Barta bounds for the odd (0,2) level of charges 1 and 1 in a plane at R = 8

An electron in ℝ² has H = −½Δ − 1/r_A − 1/r_B in atomic units, with A and B fixed 8 apart. With ξ = (r_A+r_B)/8 and η = (r_B−r_A)/8, the odd (0,2) state is y f(ξ)g(η), y being the coordinate across the axis, where f has no node and g has 2 nodes. We enclose its energy E without any integral.

Bounds are rounded outwards (lower ones down, upper ones up). Gaps come from the printed bounds.

For E = −(1/32)p², 2r_Ar_B(H−E) acts on fg as the sum of
X = −(ξ²−1)∂² − 3ξ∂ + p²(ξ²−1) − 16ξ and Y = −(1−η²)∂² + 3η∂ + p²(1−η²).
X's lowest eigenvalue α and Y's third β grow with p and cancel at this level, so α + β ≥ 0 at some p proves E ≥ −(1/32)p². Barta's inequality, applied between the nodes, keeps them within the ranges of Xf/f and Yg/g for trial functions with the right numbers of nodes. These ratios have poles unless Xf and Yg vanish at the nodes.

From below, take p = 2.54, t = (ξ−1)/(ξ+1) in [0,1), and f = (ξ+1)^(1.65) e^(−2.54ξ)h(t). Then Xf/f has the term (5.08×3.15 − 16)ξ ≥ 0.002, and the rest is −10.857 − 3.5475t − [t(1−t)²h″ + (1.5 − 8.86t − 2.8t²)h′]/h. Put h = exp(∫v dt) with v = 0.367. That makes the rest
−11.4075 − 0.4306t + 1.2970t² − 0.1347t³,
whose turning and end values are −11.4075 at t = 0, −11.4439 at 0.17 and −10.6758 at 1. Adding the ξ term's 0.002, α ≥ −11.442.
Put g = (η+0.585)(η−0.585)exp(∫v dη) with v = ℓ + (η+0.585)(η−0.585)(−0.072η + 0.009η³), where ℓ ≈ 0.8194η has the least degree that makes Yg vanish at −0.585 and 0.585. Then Yg/g = 6.4516 − 6.4516η² − (1−η²)(0.8440 + 0.4871η² − 0.0817η⁴ + 0.0208η⁶ − 0.0014η⁸ + (8×10⁻⁵)η¹⁰) + 3η(0.8440η − 0.0751η³ + 0.009η⁵) − (−5.8441 − 3.5656η² + 0.324η⁴ − 0.036η⁶), the last bracket coming from differentiating the factor (η+0.585)(η−0.585). That is
11.4517 + 0.0029η² + 0.0196η⁴ − 0.0396η⁶ + 0.0222η⁸ − 0.0014η¹⁰ + (8×10⁻⁵)η¹²,
which runs from 11.4517 at η = 0 to 11.4555 at ±1. So β ≥ 11.451, α + β ≥ 0.009, and E ≥ −(1/32)(2.54)² ≥ −0.20162. Here and below, coefficients are shown rounded, but each step and value uses the exact ones.

From above, take p = 2.52, and f = (ξ+1)^(1.674) e^(−2.52ξ)h(t). Then Xf/f has the term (5.04×3.174 − 16)ξ ≤ −0.00304, and the rest is −10.9480 − 3.6393t − [t(1−t)²h″ + (1.5 − 8.732t − 2.848t²)h′]/h. Put h = exp(∫v dt) with v = 0.314. That makes the rest
−11.4190 − 0.9960t + 1.0915t² − 0.0986t³,
whose turning and end values are −11.4190 at t = 0, −11.6566 at 0.49 and −11.4221 at 1. Adding the ξ term's −0.00304, α ≤ −11.422.
Put g = (η+0.584)(η−0.584)exp(∫v dη) with v = ℓ + (η+0.584)(η−0.584)(−0.069η + 0.008η³), where ℓ ≈ 0.8103η has the least degree that makes Yg vanish at −0.584 and 0.584. Then Yg/g = 6.3504 − 6.3504η² − (1−η²)(0.8339 + 0.4801η² − 0.0796η⁴ + 0.0185η⁶ − 0.0011η⁸ + (6×10⁻⁵)η¹⁰) + 3η(0.8339η − 0.0717η³ + 0.008η⁵) − (−5.8641 − 3.5173η² + 0.308η⁴ − 0.032η⁶)
= 11.3807 + 0.0223η² + 0.0366η⁴ − 0.0421η⁶ + 0.0196η⁸ − 0.0012η¹⁰ + (6×10⁻⁵)η¹²,
which runs from 11.3807 at η = 0 to 11.4159 at ±1. So β ≤ 11.416, α + β ≤ −0.006, and E ≤ −(1/32)(2.52)² ≤ −0.1984.

At p = 2.54, α's floor −11.442 becomes −14.41 without the coefficient 0.367. At p = 2.54, β's floor 11.451 becomes 9.33 with the node ±0.585 at ±0.535, 10.10 with the node ±0.585 at ±0.635, 11.35 without the coefficient −0.072 and 11.437 without the coefficient 0.009. Without (ξ+1)^(1.65), Xf/f would fall like −8.38ξ and give no bound.

Tuning p, the nodes and the polynomials in the two exponents, of the listed degrees in t and η, gives these bounds on E. It starts from a fit to the finite-difference results below. The slack is how far the floors lie under α and β at the true p.
degrees | lower | upper | gap/(−E) | slack under α, β | time
0, 2 | −0.246 | −0.188 | 29% | 3, 0.1 | 50 ms
0, 4 | −0.244 | −0.189 | 27% | 3, 0.004 | 70 ms
1, 6 | −0.2014 | −0.1989 | 1.2% | 0.01, 9×10⁻⁵ | 90 ms
1, 8 | −0.2014 | −0.1989 | 1.2% | 0.01, 4×10⁻⁶ | 0.2 s
2, 10 | −0.201214 | −0.201152 | 0.031% | 0.003, <10⁻⁶ | 0.1 s
3, 14 | −0.2011676 | −0.2011642 | 0.0017% | 3×10⁻⁵, <10⁻⁶ | 0.2 s
4, 18 | −0.20116714 | −0.20116701 | 6.5×10⁻⁵% | 5×10⁻⁶, <10⁻⁶ | 0.3 s

Finite differences, uncertified, give E ≈ −0.201167 and α = −β ≈ −11.45, with g vanishing at η ≈ ±0.585.